Glauber dynamics of the Blume–Capel model on the breathing kagome lattice

Every site of the breathing kagome lattice (each site has 2 up-triangle bonds and 2 down-triangle bonds) has a spin +, 0 or −. A configuration's weight has a factor 3/2 per up-triangle bond that is ++ or −− (its inverse if +−), 2/3 per down-triangle bond that is ++ or −− (its inverse if +−) and 1/2 per nonzero spin. At rate 1 each site is redrawn given the rest. Bound the generator's least nonzero decay rate Δ, for all large periodic systems whose sides are multiples of 6 cells.

All bounds and ranges are rounded outwards (lower limits down, upper ones up). The percentage width comes from the printed bounds.

Dobrushin's bound. A one-site difference between two coupled copies heals at rate 1. It spreads to a neighbour no faster than its influence, the total variation by which it changes that neighbour's law. So Δ ≥ 1 − Σ influence. Throughout, outside neighbours are treated as independent, even if shared or adjacent, which only adds cases. A site's law, as one neighbour (the partner) changes, with one row for each value of its odds, up to symmetry:
other neighbours | odds +:0:− without the partner | odds if the partner is +, 0, − | influence (decimals rounded up)
up-triangle bond:
up-triangle +, down-triangle +0 | 1:2:1 | 9:12:4, 1:2:1, 4:12:9 | 1/5
up-triangle +, down-triangle ++ | 4:12:9 | 1:2:1, 4:12:9, 16:72:81 | 155/676
up-triangle +, down-triangle 0− | 81:72:16 | 729:432:64, 81:72:16, 9:12:4 | 288/1225
up-triangle +, down-triangle −− | 729:432:64 | 6561:2592:256, 729:432:64, 81:72:16 | 0.2181
down-triangle bond:
up-triangle +0, down-triangle + | 1:2:1 | 4:12:9, 1:2:1, 9:12:4 | 1/5
up-triangle ++, down-triangle + | 9:12:4 | 1:2:1, 9:12:4, 81:72:16 | 155/676
up-triangle ++, down-triangle 0 | 81:72:16 | 9:12:4, 81:72:16, 729:432:64 | 288/1225
up-triangle ++, down-triangle − | 729:432:64 | 81:72:16, 729:432:64, 6561:2592:256 | 0.2181
With the largest influences rounded up, 1 − (2·0.2352 + 2·0.2352) gives Δ ≥ 0.0592.

Pairs. Minus the generator is a sum H of projectors hₓ = 1 − (conditional average over site x), which commute unless adjacent, so H² ≥ H + Σ{h,h′} over bonds. Also {h,h′} ≥ −c(h + h′), with c the two sites' maximal correlation given the rest. The largest distinct values:
bond | their odds without each other | joint weights | c²
up-triangle | 4:12:9, 4:12:9 | [[16,32,16], [32,96,72], [16,72,81]] | 0.0364
up-triangle | 4:12:9, 1:2:1 | [[36,48,16], [72,144,72], [36,108,81]] | 0.0384
up-triangle | 4:12:9, 9:12:4 | [[81,72,16], [162,216,72], [81,162,81]] | 0.0375
up-triangle | 1:2:1, 1:2:1 | [[9,12,4], [12,24,12], [4,12,9]] | 1/25
down-triangle | 9:12:4, 9:12:4 | [[81,162,81], [162,216,72], [81,72,16]] | 0.0375
down-triangle | 9:12:4, 1:2:1 | [[36,108,81], [72,144,72], [36,48,16]] | 0.0384
down-triangle | 9:12:4, 4:12:9 | [[16,72,81], [32,96,72], [16,32,16]] | 0.0364
down-triangle | 1:2:1, 1:2:1 | [[4,12,9], [12,24,12], [9,12,4]] | 1/25
So c ≤ 1/5 on up-triangle bonds and 1/5 on down-triangle bonds. Then 1 − (2·1/5 + 2·1/5) gives Δ ≥ 1/5.

The coefficient of h may depend on the other sites, which h leaves alone. An exact check shows {h,h′} + ah + a′h′ ≥ 0 with these a, listed by the site's odds without its partner, for partner +, 0, −:
down-triangle bond: 9:12:4 → 0.194, 0.189, 0.211; 81:72:16 → 0.171, 0.176, 0.205; 729:432:64 → 0.142, 0.159, 0.194; 16:72:81 → 0.205, 0.176, 0.171; 64:432:729 → 0.194, 0.159, 0.142; 1:2:1 → 0.207, 0.194, 0.207; 4:12:9 → 0.211, 0.189, 0.194
up-triangle bond: 4:12:9 → 0.194, 0.189, 0.211; 9:12:4 → 0.211, 0.189, 0.194; 81:72:16 → 0.205, 0.176, 0.171; 729:432:64 → 0.194, 0.159, 0.142; 16:72:81 → 0.171, 0.176, 0.205; 64:432:729 → 0.142, 0.159, 0.194; 1:2:1 → 0.207, 0.194, 0.207
Over its bonds, a site's a add up, for example, to 0.194 + 0.194 + 0.194 + 0.194 = 0.776 amid up-triangle +0, down-triangle +0; 2·0.189 + 0.189 + 0.207 = 0.774 amid up-triangle +0, down-triangle 00; 0.207 + 0.189 + 2·0.189 = 0.774 amid up-triangle 00, down-triangle +0; 2·0.194 + 2·0.194 = 0.776 amid up-triangle 00, down-triangle 00; 0.189 + 0.207 + 2·0.189 = 0.774 amid up-triangle 00, down-triangle 0−; 2·0.189 + 0.189 + 0.207 = 0.774 amid up-triangle 0−, down-triangle 00; 0.194 + 0.194 + 0.194 + 0.194 = 0.776 amid up-triangle 0−, down-triangle 0−. The largest possible sum is 0.776, so Δ ≥ 0.224.

Clusters. A semidefinite program shares the products in H² among the bonds and the connected sets of k sites, so that each set's Σb{h,h′} + Σah is ≥ 0 for every boundary. Then Δ ≥ 1 − Σa, summed over the sets that contain a site.
k | shapes | boundary cases | Δ ≥ (each a constant) | Δ ≥ (each a depends on the neighbours) | unknowns in the latter | seconds
2 | 2 | 56 | 0.199 | 0.227 | 42 | 0.1
3 | 3 | 371 | 0.412 | 0.428 | 194 | 9
Without the positive products of non-neighbours, k = 3 gives 0.428.

Upper bound. Δ ≤ ⟨H²⟩/⟨H⟩ for any test function. Take Σεₓuₓ, with u = 1, 0, −1 on +, 0, − and ε having phases in multiples of π/3 whose differences have mean cosine 1 on up-triangle bonds and −1/2 on down-triangle bonds (averaging over the pattern's symmetric images gives every such bond that mean). With dₓ = hₓuₓ, the ratio is 1 + 2Σ_bonds Re(ε*ε′)⟨dd′⟩/Σ_sites |ε|²⟨d²⟩. Each average lies between its extremes over all boundary conditions of a surrounding patch:
patch | ⟨d²⟩ | ⟨dd′⟩ up-triangle | ⟨dd′⟩ down-triangle | Δ ≤
7 sites (0.03 s) | 0.431 to 0.463 | −0.0875 to −0.0778 | 0.0793 to 0.0868 | 0.493
10 sites (0.06 s) | 0.443 to 0.461 | −0.0873 to −0.0814 | 0.0806 to 0.0866 | 0.473
12 sites (0.3 s) | 0.448 to 0.459 | −0.087 to −0.0823 | 0.0815 to 0.0863 | 0.464
Per cell, the last is 1 + (−6·0.0823 − 3·0.0815)/(3·0.459). So 0.428 ≤ Δ ≤ 0.464, a width of 7.8% of the upper bound.